Free energy of the spin-½ XY ferromagnet on the cubic net of linked octahedra at T = 4

The infinite cubic net of linked octahedra has sites A to F in each cell (x,y,z). The bonds are A–B, A–C, A–D, A–E, A–F(0,0,−1), B–C, B–D, B–E(0,−1,0), B–F, C–D(−1,0,0), C–E, C–F, D–E, D–F, E–F and their translates, where a bare letter means cell 0. Each site has Pauli matrices X, Y, Z, and H is the sum of −XᵢXⱼ − YᵢYⱼ over bonds. Bound f = −T ln tr e^(−H/T) per site.

Bounds are rounded outwards (lower ones down, upper ones up). Gaps and their scale Δ come from the printed numbers, and Δ is rounded up.

Cover the lattice with copies of a tile of N sites. The product of their Gibbs states gives Nf ≤ −T ln tr e^(−H_tile/T) + ⟨cut bonds⟩ (Gibbs–Bogoliubov). For a lower bound, put bonds related by H's symmetries in one class, and divide each coupling in the tile by the share of its class that the tiles keep. H is then the mean of that tiling's symmetric images, and as f is concave in H, Nf is at least the scaled tile's free energy.

The tile 1 = A, 2 = B, 3 = C, 4 = D, 5 = E, 6 = F has these levels, with Sᶻ = ΣZᵢ/2.
Sᶻ = 0: −4 − 4√7, −4√2 (×3), −4 (×2), 0 (×7), 4 (×2), 4√2 (×3), −4 + 4√7, 8
Sᶻ = ±1: −4 − 4√5, −4 (×3), 2 − 2√5 (×2), 0 (×3), 4 (×3), −4 + 4√5, 2 + 2√5 (×2)
Sᶻ = ±2: on ↑↑↑↑↑↓, ↑↑↑↑↓↑, ↑↑↑↓↑↑, ↑↑↓↑↑↑, ↑↓↑↑↑↑, ↓↑↑↑↑↑, [0, −2, −2, −2, −2, 0; −2, 0, −2, −2, 0, −2; −2, −2, 0, 0, −2, −2; −2, −2, 0, 0, −2, −2; −2, 0, −2, −2, 0, −2; 0, −2, −2, −2, −2, 0] gives −8, 0 (×3), 4 (×2)
Sᶻ = ±3: 0
The trace is e^(3.65) + 2e^(3.24) + 2e^(2) + 3e^(1.41) + 8e^(1) + … ≈ 173.31, and the cut bonds average zero, so f ≤ −3.4367. It lacks a class of bond, and so gives no lower bound.

These are the bounds from the most compact tiles found, with times that leave out that search.
N | bonds kept | f ≥ | f ≤ | time
6 | 12 of 15 | – | −3.4367 | 0.02 s
12 | 25 of 30 | −3.9181 | −3.4531 | 3 s

Now order the sites by z, then y, then x, then letter. Give each a shield, a few earlier sites, and let h be its bonds to earlier sites. By strong subadditivity, f is at least the mean over sites of ⟨h⟩ − T[S(site and shield) − S(shield)]. Each term alone is at least −T ln λmax(R), where R is e^(−h/T) traced over the site.
A has the earlier neighbour F(0,0,−1), and R = 2.128. Its shield then grows by D(−1,0,0), E(0,−1,0), F(0,1,−1), F(1,0,−1).
B has the earlier neighbours A, E(0,−1,0), and R has eigenvalues 2.000, 2.261 (×2), 2.521. Its shield then grows by D(−1,0,0), E(1,−1,0), F(1,0,−1).
C has the earlier neighbours B, A, D(−1,0,0), and R has eigenvalues 2.128 (×4), 2.399 (×2), 2.942 (×2). Its shield then grows by F(0,1,−1), E(1,−1,0).
D has the earlier neighbours B, A, and R has eigenvalues 2.000, 2.261 (×2), 2.521. Its shield then grows by C, E(1,−1,0), F(1,0,−1).
E has the earlier neighbours D, C, A, and R has eigenvalues 2.128 (×4), 2.399 (×2), 2.942 (×2). Its shield then grows by B, F(0,1,−1).
F has the earlier neighbours E, D, C, B, and R has eigenvalues 2.000 (×2), 2.261 (×6), 2.521 (×3), 2.543 (×2), 3.392 (×2), 3.697. Its shield then grows by F(−1,0,0).
So −(2/3) ln(2.128 × 2.521 × 2.942 × 2.521 × 2.942 × 3.697) gives f ≥ −4.05. The Markov entropy decomposition instead minimizes that mean over density matrices that agree wherever their images under H's symmetries overlap, with shields grown to k sites. Its gap to the best tiling's f ≤ −3.4531 is given relative to Δ = 0.787, the most that the best lower bound lets f lie below −T ln 2.
k | unknown averages | f ≥ | gap/Δ | time
1 | 29 | −3.7131 | 33% | 0.4 s
2 | 31 | −3.6585 | 26% | 0.4 s
3 | 50 | −3.5902 | 17% | 0.5 s
4 | 216 | −3.5618 | 14% | 2 s
5 | 953 | −3.5588 | 13% | 14 s

These are some uncertified averages in the density matrices that attain those bounds, with a dash where none of them holds the sites.
average | k = 1 | k = 2 | k = 5
⟨XX⟩ on A, B | 0.383 | 0.379 | 0.356
⟨XX⟩ on A, F(0,0,−1) | 0.360 | 0.309 | 0.239
⟨XX⟩ on A, D(−1,0,0) | 0.514 | 0.288 | 0.097
⟨XX⟩ on F(0,0,−1), D(−1,0,0) | – | 0.582 | 0.053
⟨XX⟩ on D, C | 0.568 | 0.568 | 0.264

With translations as the only lattice symmetry, k = 4 gives −3.5744. For comparison, the high-temperature series −T ln 2 − (5/2)T⁻¹ − (8/3)T⁻² − (5/4)T⁻³ is no bound. It is set beside the bounds on f here.
T | k = 4 ≥ | tiles ≤ | series
16 | −11.258 | −11.231 | −11.257
8 | −5.903 | −5.850 | −5.902
4 | −3.562 | −3.453 | −3.584
2 | −2.931 | −2.692 | −3.459
1 | −2.908 | −2.512 | −7.110